Delsarte–Yudin bounds for 146 particles on the sphere S² with the inverse-cube repulsion 1/r³

N = 146 classical particles lie on the unit sphere in ℝ³, and r is the chord between two. The energy E sums 1/r³ over all 10585 pairs, and E₀ is its minimum.

Bounds are rounded outwards (lower ones down, upper ones up). Gaps come from the printed bounds, and shares of the gap are rounded so that they add up.

With t = x·y = 1 − r²/2, a pair has f(t) = 1/(2 − 2t)^(3/2). The zonal polynomials of S² are P₁ = t, P₂ = (3t² − 1)/2, P₃ = (5t³ − 3t)/2, P₄ = (35t⁴ − 30t² + 3)/8, P₅ = (63t⁵ − 70t³ + 15t)/8, P₆ = (231t⁶ − 315t⁴ + 105t² − 5)/16, P₇ = (429t⁷ − 693t⁵ + 315t³ − 35t)/16, … By the addition theorem, each structure factor S_k = 1 + (1/73) Σ_pairs P_k(t) is a sum of squares. For h = Σ c_k P_k,
E = 10658 c₀ − 73 h(1) + Σ_pairs (f − h) + 73 Σ_(k≥1) c_k S_k,
so E₀ ≥ 10658 c₀ − 73 h(1) if h ≤ f and c₁, c₂, … ≥ 0.

Where should h touch f? The uniform moments are ⟨t^j⟩ = 0, 1/3, 0, 1/5, 0, 1/7, 0, 1/9, 0, … If S₁ to S_m vanished, a particle's 145 partners would have Σ t^j = 146⟨t^j⟩ − 1 = −1, 143/3, −1, 141/5, −1, 139/7, −1, 137/9, −1, … up to j = m. Rule m, the Gauss or Radau quadrature for these sums, puts w partners at each root t of a polynomial. As f's derivatives are nonnegative, its Hermite interpolant there is an h ≤ f. Each has c_k ≥ 0, and proves E₀ ≥ 73 Σ w f. The last column is the rule's own 1 + Σ w P_(m+1)(t), which no real configuration can make negative. The table skips some m, and its entries are calculated from the unrounded t and w.
m | polynomial | t (w) | f(t) | lower bound | S_(m+1)
1 | 145t + 1 | −0.007 (145) | 0.3499 | 3703 | −71
2 | (t + 1)(108t − 35) | −1 (36.24), 0.324 (108.76) | 0.1250, 0.6362 | 5381 | −79
3 | 213t² + 3t − 70 | −0.580 (72.48), 0.566 (72.52) | 0.1780, 1.238 | 7493 | −55
4 | (t + 1)(175t² − 67t − 35) | −1 (16.1), −0.295 (74.28), 0.678 (54.61) | 0.1250, 0.2399, 1.934 | 9157 | −59
7 | 2275t⁴ + 70t³ − 1920t² − 30t + 189 | −0.862 (25.19), −0.345 (47.23), 0.329 (47.24), 0.847 (25.33) | 0.1391, 0.2266, 0.6439, 5.918 | 14201 | −40
14 | degree 8 | −1 (2.25), −0.889 (13.37), …, 0.451 (25.06), 0.751 (18.12), 0.937 (8.85) | 0.1250, 0.1362, …, 0.8695, 2.839, 22.14 | 21379 | −28
21 | degree 11 | −0.980 (3.79), −0.895 (8.55), …, 0.665 (14.26), 0.836 (10.51), 0.950 (6.07) | 0.1269, 0.1356, …, 1.827, 5.322, 31.74 | 23037 | −2.1
22 | degree 12 | −1 (0.68), −0.965 (4.5), …, 0.666 (14.19), 0.836 (10.48), 0.950 (6.06) | 0.1250, 0.1284, …, 1.834, 5.333, 31.76 | 23039 | 20
At m = 23, the rule has a root outside (−1, 1). Rule 22 has S₂₄ = 15, S₂₅ = −17, S₂₆ = 1.4, S₂₇ = −1.7, S₂₈ = −0.089.

For an explicit h of degree 7, round the nodes to −0.9, −0.9, −0.3, −0.3, 0.3, 0.3, 0.8, 0.8 (doubled where h is tangent). Calculated unrounded and shown to 5 decimals, f's divided differences are
order 0: 0.135, 0.135, 0.23853, 0.23853, 0.60368, 0.60368, 3.95285, 3.95285
order 1: 0.10658, 0.17255, 0.27523, 0.60859, 1.2936, 6.69833, 29.64635
order 2: 0.10996, 0.17112, 0.55561, 1.14169, 10.80945, 45.89604
order 3: 0.10194, 0.3204, 0.97681, 8.78888, 70.17318
order 4: 0.18205, 0.547, 7.10188, 55.80391
order 5: 0.30412, 3.85581, 44.27457
order 6: 2.08923, 23.77574
order 7: 12.75677
h = 0.135 + 0.10658(t + 0.9) + 0.10996(t + 0.9)² + 0.10194(t + 0.9)²(t + 0.3) + 0.18205(t + 0.9)²(t + 0.3)² + 0.30412(t + 0.9)²(t + 0.3)²(t − 0.3) + 2.08923(t + 0.9)²(t + 0.3)²(t − 0.3)² + 12.75677(t + 0.9)²(t + 0.3)²(t − 0.3)²(t − 0.8)
= 0.29812 + 0.4885t + 2.00451t² + 1.7951t³ − 8.42568t⁴ − 6.26825t⁵ + 14.846t⁶ + 12.75677t⁷
= 1.40202 + 3.13143 P₁ + 3.59119 P₂ + 3.34412 P₃ + 2.70146 P₄ + 1.82081 P₅ + 1.02829 P₆ + 0.47578 P₇.
Here f − h = (t + 0.9)²(t + 0.3)²(t − 0.3)²(t − 0.8)² f⁽⁸⁾(ξ)/40320 ≥ 0, h(1) = 17.4951 and E₀ ≥ 13665.

Rule 22 violates S₂₅ ≥ 0. Linear programs go further, with h ≤ f proved in interval arithmetic.
degree | k > 22 held at S_k ≈ 0 | nearest shells t (w) with w ≥ 0.01, uncertified | lower bound | next S_k ≤ −0.002 (k ≤ 54) | seconds
25 | 25 | 0.667 (14.11), 0.836 (10.46), 0.95 (6.06) | 23040 | S₂₆ = −8.5 | 0.2
26 | 25, 26 | 0.668 (14.04), 0.836 (10.44), 0.95 (6.05) | 23041 | S₂₇ = −13 | 0.1
27 | 25, 26, 27 | 0.671 (13.63), 0.837 (10.35), 0.95 (6.04) | 23046 | S₂₈ = −9.7 | 0.2
28 | 24, 25, 26, 27, 28 | 0.674 (13.21), 0.838 (10.29), 0.95 (6.03) | 23048 | S₂₉ = −14 | 0.2
54 | 24, 25, 26, 27, 28, 29, 30, 31, 32, 33, 34, 35, 36, 37, 38, 41, 42, 43, 44, 47, 48, 49, 50, 51, 52, 53, 54 | 0.808 (5.7), 0.855 (5.61), 0.951 (5.89) | 23087 | – | 0.5

The best of 1000 numerical descents has, numerically, the point group D2, 37 kinds of site and the Delaunay coordinations 5 (×12), 6 (×134), with t from −1 to 0.957. Its verified energy gives 23087 ≤ E₀ ≤ 23191. Relative to the upper bound, the gap is 84% at degree 1, 77% at 2, 68% at 3, 61% at 4, 39% at 7, 7.8% at 14, 0.66% at 21, 0.66% at 22, 0.65% at 25, 0.65% at 26, 0.63% at 27, 0.62% at 28 and 0.45% at 54.

Of the remaining gap of 104, Σ (f − h) supplies 51.4% (all shares are uncertified, and from unrounded values). Here the trial's pairs are assigned to the relaxed optimum's nearest shell in t, for the first 7 of 25:
r | partners, relaxed | partners, trial | share of gap
0.314 | 5.89 | 5.92 | 47.9%
0.538 | 5.61 | 5.75 | 2.8%
0.619 | 5.70 | 5.67 | 0.4%
0.808 | 10.4 | 10.66 | 0.3%
0.909 | 5.35 | 5.42 | under 0.1%
1.039 | 5.91 | 4.77 | under 0.1%
1.079 | 8.50 | 9.64 | under 0.1%
The S_k supply 48.6%, with 23.4% from those that the next table leaves out. Forbidding P_k at degree 54 adds the last column to the relative gap. A 0 means zero within the solvers' tolerance.
k | c_k | relaxed S_k | trial S_k | share of gap | loss
1 | 8.75 | 0 | 0 | 0% | 91%
2 | 12.5 | 0 | 8.8×10⁻⁶ | under 0.1% | 80%
18 | 0.879 | 0 | 0.12 | 7.6% | 1.7%
20 | 0.205 | 0 | 0.15 | 2.2% | 0.36%
21 | 0.0586 | 0 | 0.57 | 2.4% | 0.074%
22 | 0 | 9.2 | 13 | 0% | 0
23 | 0 | 9.9 | 1.3 | 0% | 0
24 | 0.0334 | 0 | 2.6 | 6.2% | 0.025%
25 | 0.0799 | 0 | 0.32 | 1.8% | 0.11%
26 | 0.125 | 0 | 0.57 | 5.0% | 0.11%

No slack term can exceed the gap, so a ground state has every r ≥ 0.16 (by interval bounds on the last f − h; the trial's least is 0.293) and S₁ ≤ 104/(73c₁) ≤ 0.17, or |Σx| ≤ 5.0.